Two-electron density-matrix bounds for dioxirane (CH₂O₂), (14e, 12o)

The model geometry is C2v, with these bond lengths in Å: each C–O 1.37; O1–O2 1.47; each C–H 1.09. Angle: H1–C–O1 117°. Dihedral: H1–C–O1–O2 about −109°. H is the Coulomb Hamiltonian of 14 electrons in the 12 natural orbitals of a ¹A₁ CASSCF/cc-pVDZ solution, with 5 inner orbitals (3 a₁, 2 b₁) kept full. This finite model is defined by its integrals in double precision, and its lower bounds say nothing about the continuum.

Orbitals (C2v labels; main atomic weights):
1 (b₂): mixed; O 2p 83%, C 2p 15%
2 (b₂): σ(C–H); H 1s 46%, C 2p 41%
3 (a₁): σ(C–H); C 2s 45%, H 1s 36%
4 (a₂): mixed; O 2p 100%
5 (a₁): σ(C–O); O 2p 61%, C 2p 30%
6 (b₁): σ(C–O); O 2p 64%, C 2p 35%
7 (a₁): σ(O1–O2); O 2p 98%
8 (b₁): σ*(O1–O2); O 2p 90%
9 (b₁): σ*(C–O, O–O); C 2p 54%, O 2p 32%
10 (a₁): σ*(C–O); C 2s 31%, C 2p 25%, O 2p 24%, non-valence 10%
11 (b₂): σ*(C–H); C 2p 33%, H 1s 32%, non-valence 32%
12 (a₁): σ*(C–H); H 1s 52%, C 2p 24%

The determinant Φ with occupations |222222200000⟩ lies at −188.6141 hartree. E is H's lowest singlet eigenvalue, in millihartree (mEh) from there, and −E will be called the correlation energy. How closely does each positivity condition bound E, and what does it forbid?

Energy bounds are rounded outwards (lower ones down, upper ones up). The gaps and percentages that follow come from the printed numbers, and are rounded down where marked ≥.

⟨H⟩ is linear in the one- and two-electron density matrices (the moments), so its minimum under conditions that every state obeys is a lower bound, here certified in interval arithmetic. The minimizing moments are called the optimum. With annihilators a, occupations n = a†a and their total N, ⟨B†B⟩ ≥ 0 for any linear combination B of monomials aa (D), a†a† (Q) or a†a (G). For aaa (T1) or a†aa (T2), the three-electron terms cancel in ⟨B†B + BB†⟩ ≥ 0. The moments are spin-invariant, and obey the sum rules ⟨X(N − 14)⟩ = ⟨XS_z⟩ = 0 for X = 1 or a†a. So the 14 electrons form 28 singlet and 63 triplet pairs, and the 10 holes 15 and 30. The 1,464 distinct moments fill blocks of these sizes.
operators | A₁ | A₂ | B₁ | B₂
D, Q, spin 0 | 28 | 14 | 18 | 18
D, Q, spin 1 | 16 | 14 | 18 | 18
G, spin 0 | 44 | 28 | 36 | 36
G, spin 1 | 44 | 28 | 36 | 36
T1, spin 1/2 | 153 | 133 | 143 | 143
T1, spin 3/2 | 49 | 61 | 55 | 55
T2, spin 1/2 | 464 | 400 | 432 | 432
T2, spin 3/2 | 202 | 194 | 198 | 198

H couples Φ by V = 237 mEh to a function with occupations |222222020000⟩ that lies Δ = 1052 above it, so those two alone reach about Δ/2 − √(V² + Δ²/4) = −51. Full CI (42,816 ¹A₁ functions) gives a state Ψ with the leading weights |222222200000⟩ 0.911, |222222020000⟩ 0.027, |222211201100⟩ 0.0067, |222212111000⟩ 0.0062, |222220202000⟩ 0.0061, |222221110100⟩ 0.0058 and occupations 1.994, 1.990, 1.989, 1.986, 1.972, 1.962, 1.921, 0.083, 0.038, 0.028, 0.021, 0.015. Ψ proves E ≤ −181.613 and is numerically exact, so a lower bound's gap to that is its own slack. Among cheaper upper bounds, CISD (184 functions) gives −168.5, CISDT (1,394 functions) gives −170.8 and CISDTQ (6,336 functions) gives −181.16.

In the ladder, Pauli caps each spin orbital at one electron. An eigenvalue is the least value of a condition's mean square over B with coefficients of norm 1, and the last column has those below −10⁻⁵ of the next two conditions, at each optimum.
conditions | E ≥ | gap | gap over −E | seconds | eigenvalues
D | −14356 | 14174.387 | 7805% | 1.7 | Q −5.9, G −41
D+Pauli | −11934 | 11752.387 | 6471% | 1.9 | Q −1.0, G −12
DQ | −1876 | 1694.387 | 933% | 1.7 | G −2.3, T1 −0.42
DG | −241.4 | 59.787 | 33% | 2.5 | Q −0.065, T1 −0.060
DQG | −220.2 | 38.587 | 21% | 2.8 | T1 −0.0097, T2 −0.016
DQG+T1 | −200.98 | 19.367 | 11% | 5.4 | T2 −0.0067
DQG+T2 | −183.017 | 1.404 | 0.77% | 53 | –
DQG+T1+T2 | −183.017 | 1.404 | 0.77% | 52 | –

D alone lets orbital 6 [σ(C–O)] hold 6.18 electrons, and Pauli closes 17% of the D gap.

The D+Pauli optimum violates Q, for example on orbital 4 [mixed]. For B = a†₄↑a†₄↓, B†B = (1−n₄↑)(1−n₄↓) = 1 − n₄↑ − n₄↓ + n₄↑n₄↓ has the mean 0.002 in Ψ, but −0.972 in that optimum. In all, Q closes 86% of the D+Pauli gap. Imposing this inequality alone gives E ≥ −11921, or 0.1% of the gain from Q.

The DQ optimum violates G, for example on orbitals 4 [mixed], 10 [σ*(C–O)] and 12 [σ*(C–H)]. Take B₁ = a†₄↑a₁₂↓ and B₂ = a†₄↑a₁₀↓.
rounded mean of | Ψ | DQ
B₁†B₁ = (1−n₄↑)n₁₂↓ = n₁₂↓ − n₄↑n₁₂↓ | 0.000 | 0.060
B₂†B₂ = (1−n₄↑)n₁₀↓ = n₁₀↓ − n₄↑n₁₀↓ | 0.001 | −0.099
B₁†B₂ = (1 − n₄↑)a†₁₂↓a₁₀↓ | 0.000 | 0.397
The last column's −0.099 for B₂ is already impossible, and the cross term makes it worse. For B = B₁ − B₂, ⟨B†B⟩ = 0.060 − 0.099 − 2×0.397 = −0.833, against 0.001 in Ψ. In all, G closes 98% of the DQ gap. Imposing this 2×2 block alone gives E ≥ −1871, or 0.3% of the gain from G. All of G on these 3 orbitals gives E ≥ −1871, or 0.3% of that gain.

The DG optimum violates Q, for example on orbitals 7 [σ(O1–O2)] and 8 [σ*(O1–O2)]. For B = a†₇↑a†₈↑, B†B = (1−n₇↑)(1−n₈↑) = 1 − n₇↑ − n₈↑ + n₇↑n₈↑ has the mean 0.001 in Ψ, but −0.012 in that optimum. In all, Q closes 35% of the DG gap. Imposing this inequality alone gives E ≥ −239.1, or 11% of the gain from Q. All of Q on these 2 orbitals gives E ≥ −238.6, or 13% of that gain.

The DQG optimum violates T1, for example on orbitals 2 [σ(C–H)], 4 [mixed], 7 [σ(O1–O2)], 8 [σ*(O1–O2)] and 11 [σ*(C–H)]. Take B₁ = a₈↑a₄↑a₂↑ and B₂ = a₁₁↑a₇↑a₂↑ (braces are anticommutators).
rounded mean of | Ψ | DQG
{B₁†, B₁} = n₂↑n₄↑n₈↑ + (1−n₂↑)(1−n₄↑)(1−n₈↑) = 1 − n₂↑ − n₄↑ − n₈↑ + n₂↑n₄↑ + n₂↑n₈↑ + n₄↑n₈↑ | 0.0384 | 0.0517
{B₂†, B₂} = n₂↑n₇↑n₁₁↑ + (1−n₂↑)(1−n₇↑)(1−n₁₁↑) | 0.0067 | 0.0013
{B₁†, B₂} = [n₂↑ + (1−n₂↑)]a†₄↑a†₈↑a₁₁↑a₇↑ = a†₄↑a†₈↑a₁₁↑a₇↑ | 0.0109 | 0.0143
In the last column the cross term's size exceeds the Cauchy–Schwarz limit √(0.0517×0.0013) = 0.0082. For B = B₁ − 3B₂, ⟨B†B + BB†⟩ = 0.0517 + 9×0.0013 − 6×0.0143 = −0.0224, against 0.0333 in Ψ. In all, T1 closes 50% of the DQG gap. Imposing this 2×2 block alone gains next to nothing. All of T1 on these 5 orbitals gives E ≥ −220.0, or 1.0% of the gain from T1.

The DQG optimum violates T2, for example on orbitals 2 [σ(C–H)], 4 [mixed], 7 [σ(O1–O2)], 8 [σ*(O1–O2)] and 11 [σ*(C–H)]. Take B₁ = a†₇↓a₄↓a₂↑ and B₂ = a†₈↓a₁₁↓a₂↑.
rounded mean of | Ψ | DQG
{B₁†, B₁} = n₂↑n₄↓(1−n₇↓) + (1−n₂↑)(1−n₄↓)n₇↓ = n₇↓ + n₂↑n₄↓ − n₂↑n₇↓ − n₄↓n₇↓ | 0.038 | 0.048
{B₂†, B₂} = n₂↑(1−n₈↓)n₁₁↓ + (1−n₂↑)n₈↓(1−n₁₁↓) | 0.007 | 0.000
{B₁†, B₂} = [n₂↑ + (1−n₂↑)]a†₄↓a†₈↓a₁₁↓a₇↓ = a†₄↓a†₈↓a₁₁↓a₇↓ | 0.011 | 0.014
In the last column B₂ has a mean square of about zero, which by Cauchy–Schwarz leaves no room for such a cross term. For B = B₁ − 3B₂, ⟨B†B + BB†⟩ = 0.048 + 9×0.000 − 6×0.014 = −0.036, against 0.035 in Ψ. In all, T2 closes 96% of the DQG gap. Imposing this 2×2 block alone gives E ≥ −220.0, or 0.5% of the gain from T2. All of T2 on these 5 orbitals gives E ≥ −219.7, or 1.3% of that gain.

The DQG+T1 optimum violates T2, for example on orbitals 1, 4 [mixed] and 11 [σ*(C–H)]. Take B₁ = a†₁↓a₄↑a₁↑ and B₂ = a†₁₁↓a₁₁↑a₄↑.
rounded mean of | Ψ | DQG+T1
{B₁†, B₁} = n₁↑(1−n₁↓)n₄↑ + (1−n₁↑)n₁↓(1−n₄↑) = n₁↓ − n₁↑n₁↓ + n₁↑n₄↑ − n₁↓n₄↑ | 0.00202 | 0.00269
{B₂†, B₂} = n₄↑n₁₁↑(1−n₁₁↓) + (1−n₄↑)(1−n₁₁↑)n₁₁↓ | 0.00375 | 0.00111
{B₁†, B₂} = −[n₄↑ + (1−n₄↑)]a†₁↑a†₁₁↓a₁₁↑a₁↓ = −a†₁↑a†₁₁↓a₁₁↑a₁↓ | 0.00177 | 0.00204
In the last column the cross term's size exceeds the Cauchy–Schwarz limit √(0.00269×0.00111) = 0.00173. For B = B₁ − 2B₂, ⟨B†B + BB†⟩ = 0.00269 + 4×0.00111 − 4×0.00204 = −0.00103, against 0.00994 in Ψ. In all, T2 closes 93% of the DQG+T1 gap. Imposing this 2×2 block alone gives E ≥ −200.96, or 0.1% of the gain from T2. All of T2 on these 3 orbitals gives E ≥ −200.95, or 0.2% of that gain.

The optima's moments, here and above, are uncertified. In this selection, n with no arrow counts both spins, and S is an orbital's spin.
rounded mean of | Ψ | DQG+T1+T2 | DQG+T1 | DQG | DQ
n₁ | 1.994 | 1.994 | 1.991 | 1.989 | 1.621
n₂ | 1.990 | 1.990 | 1.982 | 1.977 | 1.270
n₃ | 1.989 | 1.988 | 1.986 | 1.980 | 1.545
n₄ | 1.986 | 1.986 | 1.978 | 1.977 | 1.171
n₅ | 1.972 | 1.972 | 1.969 | 1.966 | 1.669
n₆ | 1.962 | 1.961 | 1.956 | 1.953 | 1.392
n₇ | 1.921 | 1.920 | 1.914 | 1.911 | 1.508
n₈ | 0.083 | 0.085 | 0.102 | 0.113 | 0.903
n₉ | 0.038 | 0.039 | 0.050 | 0.052 | 0.898
n₁₀ | 0.028 | 0.029 | 0.032 | 0.034 | 0.629
n₁₁ | 0.021 | 0.021 | 0.021 | 0.024 | 0.585
n₁₂ | 0.015 | 0.016 | 0.019 | 0.024 | 0.810
a†₈↑a†₈↓a₇↓a₇↑ | −0.166 | −0.166 | −0.175 | −0.172 | −0.078
a†₉↑a†₉↓a₆↓a₆↑ | −0.079 | −0.081 | −0.088 | −0.094 | −0.131
a†₁₀↑a†₁₀↓a₅↓a₅↑ | −0.044 | −0.045 | −0.050 | −0.067 | −0.150
S₇·S₈ | −0.013 | −0.012 | −0.012 | −0.013 | 0.009
S₄·S₁₁ | −0.007 | −0.007 | −0.006 | −0.006 | −0.036

So −183.017 ≤ E ≤ −181.613. CISD provably holds at least 168.5/220.2 ≥ 76.5% of the correlation energy by DQG, and 168.5/183.017 ≥ 92.0% by DQG+T1+T2.